Anticommuting sets for the Majorana–Hubbard model on an infinite comb

The γᵢ are Hermitian, with γᵢγⱼ + γⱼγᵢ = 2δᵢⱼ, and both fermion parities are allowed. A string is a Hermitian product such as iγ₁γ₂, and squares to 1. H is the sum of h over all shifts of the site numbers by multiples of 2. Enclose the ground-state energy per cell, e₀, for
  (a) h = 3iγ₁γ₂ + 3iγ₁γ₃ + 2γ₁γ₂γ₃γ₄ + 2γ₁γ₃γ₅γ₇
  (b) h = iγ₁γ₂ − iγ₁γ₃ − γ₁γ₂γ₃γ₅ − γ₁γ₃γ₅γ₆ + γ₁γ₃γ₅γ₇

Bounds are rounded outwards (lower ones down, upper ones up). Percentages come from the rounded numbers as printed.

(a) Giving each term its own lowest eigenvalue, e₀ ≥ −10. After averaging the state over shifts, a string and its shifts have the same mean. These terms anticommute:
  iγ₁γ₂ with iγ₁γ₃, γ₁γ₃γ₅γ₇
  iγ₁γ₃ with iγ₃γ₄, iγ₃γ₅, γ₃γ₄γ₅γ₆, γ₃γ₅γ₇γ₉
  γ₁γ₂γ₃γ₄ with iγ₃γ₅, γ₃γ₅γ₇γ₉
  γ₁γ₃γ₅γ₇ with iγ₃γ₄, γ₃γ₅γ₇γ₉, iγ₅γ₆, iγ₇γ₈, iγ₇γ₉, γ₇γ₈γ₉γ₁₀, γ₇γ₉γ₁₁γ₁₃
A sum Σ aP of mutually anticommuting strings squares to Σ a², so it is at least −√(Σ a²). Splitting the terms into such groups,
  2γ₁γ₃γ₅γ₇ + 3iγ₇γ₈ + 3iγ₇γ₉ ≥ −√(4 + 9 + 9) = −√22
  2γ₁γ₂γ₃γ₄ ≥ −2
and e₀ ≥ −2 − √22 ≥ −6.6905.

Putting a = ⟨P⟩ gives Σ⟨P⟩² ≤ 1 on any such set. These inequalities can be added with weights, even where the sets overlap. The weighted sets
  1 × {iγ₁γ₃, iγ₃γ₄, iγ₃γ₅}
  1 × {γ₁γ₂γ₃γ₄, iγ₃γ₅}
  1 × {γ₁γ₃γ₅γ₇, iγ₃γ₄, γ₃γ₅γ₇γ₉}
add up to 2⟨iγ₁γ₂⟩² + 3⟨iγ₁γ₃⟩² + ⟨γ₁γ₂γ₃γ₄⟩² + 2⟨γ₁γ₃γ₅γ₇⟩² ≤ 3. By Cauchy–Schwarz, with each squared coupling divided by its coefficient in that sum,
  ⟨h⟩² ≤ 3·(9/2 + 9/3 + 4 + 4/2) = 81/2,
so e₀ ≥ −9√2/2 ≥ −6.3640.

For an upper bound, start from the state with iγ₁γ₂ = −1, repeated every two sites. With c = cos θ and s = sin θ, U = exp(iθG/2) has U†PU = cP + i·sPG if P anticommutes with G. Apply U, with all its repeats, for
  G = iγ₂γ₃, c₁ = 12/13, s₁ = 5/13
Only products of the fixed strings have nonzero means in the starting state, so ⟨iγ₁γ₂⟩ = ⟨γ₁γ₂γ₃γ₄⟩ = −c₁² = −144/169, ⟨iγ₁γ₃⟩ = −c₁s₁ = −60/169, ⟨γ₁γ₃γ₅γ₇⟩ = −c₁²s₁² = −3600/28561. This gives ⟨h⟩ = 3·(−144/169) + 3·(−60/169) + 2·(−144/169) + 2·(−3600/28561) ≤ −5.5775.

Hence −6.3640 ≤ e₀ ≤ −5.5775, a gap of 14% of the trial energy's depth below the spectrum's mean (at 0). A ring of 16 sites gives −5.742 (uncertified).

(b) Term by term, e₀ ≥ −5. These terms anticommute:
  iγ₁γ₂ with iγ₁γ₃, γ₁γ₃γ₅γ₆, γ₁γ₃γ₅γ₇
  iγ₁γ₃ with iγ₃γ₄, iγ₃γ₅, γ₃γ₄γ₅γ₇, γ₃γ₅γ₇γ₈, γ₃γ₅γ₇γ₉
  γ₁γ₂γ₃γ₅ with γ₁γ₃γ₅γ₆, γ₁γ₃γ₅γ₇, iγ₃γ₄, iγ₅γ₆, iγ₅γ₇, γ₅γ₆γ₇γ₉, γ₅γ₇γ₉γ₁₀, γ₅γ₇γ₉γ₁₁
  γ₁γ₃γ₅γ₆ with γ₁γ₃γ₅γ₇, iγ₃γ₄, iγ₅γ₇, γ₅γ₇γ₉γ₁₀, γ₅γ₇γ₉γ₁₁
  γ₁γ₃γ₅γ₇ with iγ₃γ₄, γ₃γ₄γ₅γ₇, γ₃γ₅γ₇γ₈, γ₃γ₅γ₇γ₉, iγ₅γ₆, iγ₇γ₈, iγ₇γ₉, γ₇γ₈γ₉γ₁₁, γ₇γ₉γ₁₁γ₁₂, γ₇γ₉γ₁₁γ₁₃
Grouping the terms,
  γ₁γ₃γ₅γ₇ − γ₃γ₄γ₅γ₇ − γ₃γ₅γ₇γ₈ − iγ₇γ₉ ≥ −√(1 + 1 + 1 + 1) = −2
  iγ₁γ₂ ≥ −1
and e₀ ≥ −3.

The weighted sets
  2 × {iγ₁γ₃, iγ₃γ₄, iγ₃γ₅}
  2 × {γ₁γ₃γ₅γ₇, γ₃γ₄γ₅γ₇, γ₃γ₅γ₇γ₈, iγ₇γ₉}
  5 × {γ₁γ₃γ₅γ₇, γ₃γ₄γ₅γ₇, γ₃γ₅γ₇γ₈, γ₃γ₅γ₇γ₉, iγ₅γ₆}
add up to 7⟨iγ₁γ₂⟩² + 6⟨iγ₁γ₃⟩² + 7⟨γ₁γ₂γ₃γ₅⟩² + 7⟨γ₁γ₃γ₅γ₆⟩² + 12⟨γ₁γ₃γ₅γ₇⟩² ≤ 9. By Cauchy–Schwarz,
  ⟨h⟩² ≤ 9·(1/7 + 1/6 + 1/7 + 1/7 + 1/12) = 171/28,
so e₀ ≥ −2.4713.

For an upper bound, start from the state with iγ₁γ₂ = −1, repeated every two sites. Apply U, with all its repeats, for
  G = iγ₁γ₄, c₁ = 4/5, s₁ = −3/5
Then ⟨iγ₁γ₂⟩ = −c₁² = −16/25, ⟨iγ₁γ₃⟩ = ⟨γ₁γ₃γ₅γ₆⟩ = −c₁s₁ = 12/25, ⟨γ₁γ₂γ₃γ₅⟩ = −c₁³s₁ = 192/625, ⟨γ₁γ₃γ₅γ₇⟩ = −c₁²s₁² = −144/625. This gives ⟨h⟩ = −16/25 − 12/25 − 192/625 − 12/25 − 144/625 = −2.1376.

Hence −2.4713 ≤ e₀ ≤ −2.1376, a gap of 16% of the trial energy's depth below the spectrum's mean (at 0). A ring of 16 sites gives −2.283.